Bound states of a waveguide link with two leads

· · ← A · · · ·
· · · B · C · ·
D · · E · F · ·
G H I J K L M N
· O P · Q · ↓ ·

The lettered columns are 1, 2, 2, 1, 1, 1, 2 and 1 wide, and the rows, from the top, 1, 1, 2, 2 and 1 high. Each arrow continues its row or column to infinity. With hard walls, bound the eigenvalues λₙ of −∇² below the continuum.

Bounds are rounded outwards (lower ones down, upper ones up). Gaps and binding energies come from the printed numbers.

The leads are 1 and 2 wide, so the continuum's edge is π²/4 = 2.467401. Hersch's method gives each shared border its own number p, and adds p∫ψ² over that border to the energy on one side and −p∫ψ² on the other, which changes nothing in total. Each piece then separates into intervals with these Robin coefficients at their ends (∞ at walls), and λ₁ is at least the lowest piece's level. The table gives each interval's two coefficients and its ground state, with rounded constants and coordinates measured within the piece, and adds up the exact levels, each rounded down.

piece | x ends: ground state | y ends: ground state | level ≥
A | (2.91, ∞): sin(2.44(1−x)) | (−2.19, ∞): sinh(2.13(1−y)) | 5.969 − 4.533 = 1.436
B | (∞, ∞): sin(πx) | (−2.9, 2.19): cosh(2.90(1−y) + 0.98) | 9.869 − 8.425 = 1.444
C | (∞, ∞): sin(πx) | (−2.92, ∞): sinh(2.90(1−y)) | 9.869 − 8.425 = 1.444
D | (∞, ∞): sin(πx) | (−2.9, ∞): sinh(2.90(2−y)) | 9.869 − 8.410 = 1.459
E | (∞, ∞): sin(πx) | (−2.9, 2.9): exp(−2.9y) | 9.869 − 8.410 = 1.459
F | (∞, ∞): sin(πx) | (−2.9, 2.92): sinh(2.90(2−y) + 2.8) | 9.869 − 8.410 = 1.459
G | (∞, −1.13): sinh(0.633x) | (∞, 2.9): sin(1.35y) | −0.401 + 1.829 = 1.428
H | (1.13, −0.04): sin(0.529x + 0.44) | (0.68, ∞): sin(1.07(2−y)) | 0.279 + 1.142 = 1.421
I | (0.04, 0.62): cos(0.491x − 0.081) | (0.74, ∞): sin(1.08(2−y)) | 0.241 + 1.176 = 1.417
J | (−0.62, 0.6): cosh(0.628(1−x) + 1.9) | (∞, 2.9): sin(1.35y) | −0.395 + 1.829 = 1.434
K | (−0.6, 0.5): cosh(0.643(1−x) + 1.0) | (2.92, ∞): sin(1.35(2−y)) | −0.414 + 1.832 = 1.418
L | (−0.5, 0.26): cosh(0.633(1−x) + 0.44) | (∞, 2.9): sin(1.35y) | −0.402 + 1.829 = 1.427
M | (−0.26, 1.32): sin(0.329(2−x) + 0.24) | (1.02, ∞): sin(1.15(2−y)) | 0.108 + 1.319 = 1.427
N | (−1.32, ∞): sinh(1.01(1−x)) | (∞, ∞): sin(πy/2) | −1.024 + 2.467 = 1.443
O | (∞, −0.08): sin(0.731x) | (∞, −0.68): sin(0.949y) | 0.534 + 0.900 = 1.434
P | (0.08, ∞): sin(0.833(2−x)) | (∞, −0.74): sin(0.861y) | 0.694 + 0.740 = 1.434
Q | (∞, ∞): sin(πx) | (∞, −2.92): sinh(2.90y) | 9.869 − 8.425 = 1.444

The lead at A, with p = −2.91, has π² − 2.91² ≥ 1.401 and the lead at M, with p = −1.02, has π²/4 − 1.02² ≥ 1.427. So λ₁ ≥ 1.401.

Cutting off a lead 1.5 widths down with a Robin wall of coefficient κ leaves a tail that costs at least its threshold minus κ². So λₙ is at least the smaller of that and the cut region's n-th level, which finite elements bound by Lehmann–Goerisch. The same functions, with tails that decay at the rate κ, give upper bounds. Binding is the edge minus the upper bound.

n | widest lead's κ | lower | upper | binding/edge | gap/binding
1 | 0.9794 | 1.50785 | 1.50788 | 38.9% | 0.0031%
2 | 0.696 | 1.98266 | 1.98274 | 19.6% | 0.017%
3 | 0.2183 | 2.41957 | 2.41967 | 1.93% | 0.21%

Neumann cuts at the arrows' tails (Robin ones in narrower leads) leave level 4 at or above 2.931, so exactly three levels lie below the edge. The maps give the trial probabilities in percent (uncertified), with the sign of ψ, or ± where both signs matter.

n = 1, with under 1% in the leads:
 ·  ·  · <1  ·  ·  ·  ·
 ·  ·  · <1  · <1  ·  ·
<1  ·  · <1  · <1  ·  ·
 1 38 41  3  1 <1 <1 <1
 ·  8  8  · <1  ·  ·  ·

n = 2, with 16% in the leads:
  ·   ·   ·  <1   ·   ·   ·   ·
  ·   ·   ·  <1   ·  <1   ·   ·
 <1   ·   ·  <1   ·  <1   ·   ·
 <1  −1  ±1  +2  +7 +15 +55  +3
  ·  <1  <1   ·  <1   ·   ·   ·

n = 3, with 11% in the leads:
  ·   ·   ·  <1   ·   ·   ·   ·
  ·   ·   ·  <1   ·  <1   ·   ·
 <1   ·   ·  <1   ·  <1   ·   ·
 −2 −19 +18 +21 +14  +3  −7  −1
  ·  −3  +1   ·  <1   ·   ·   ·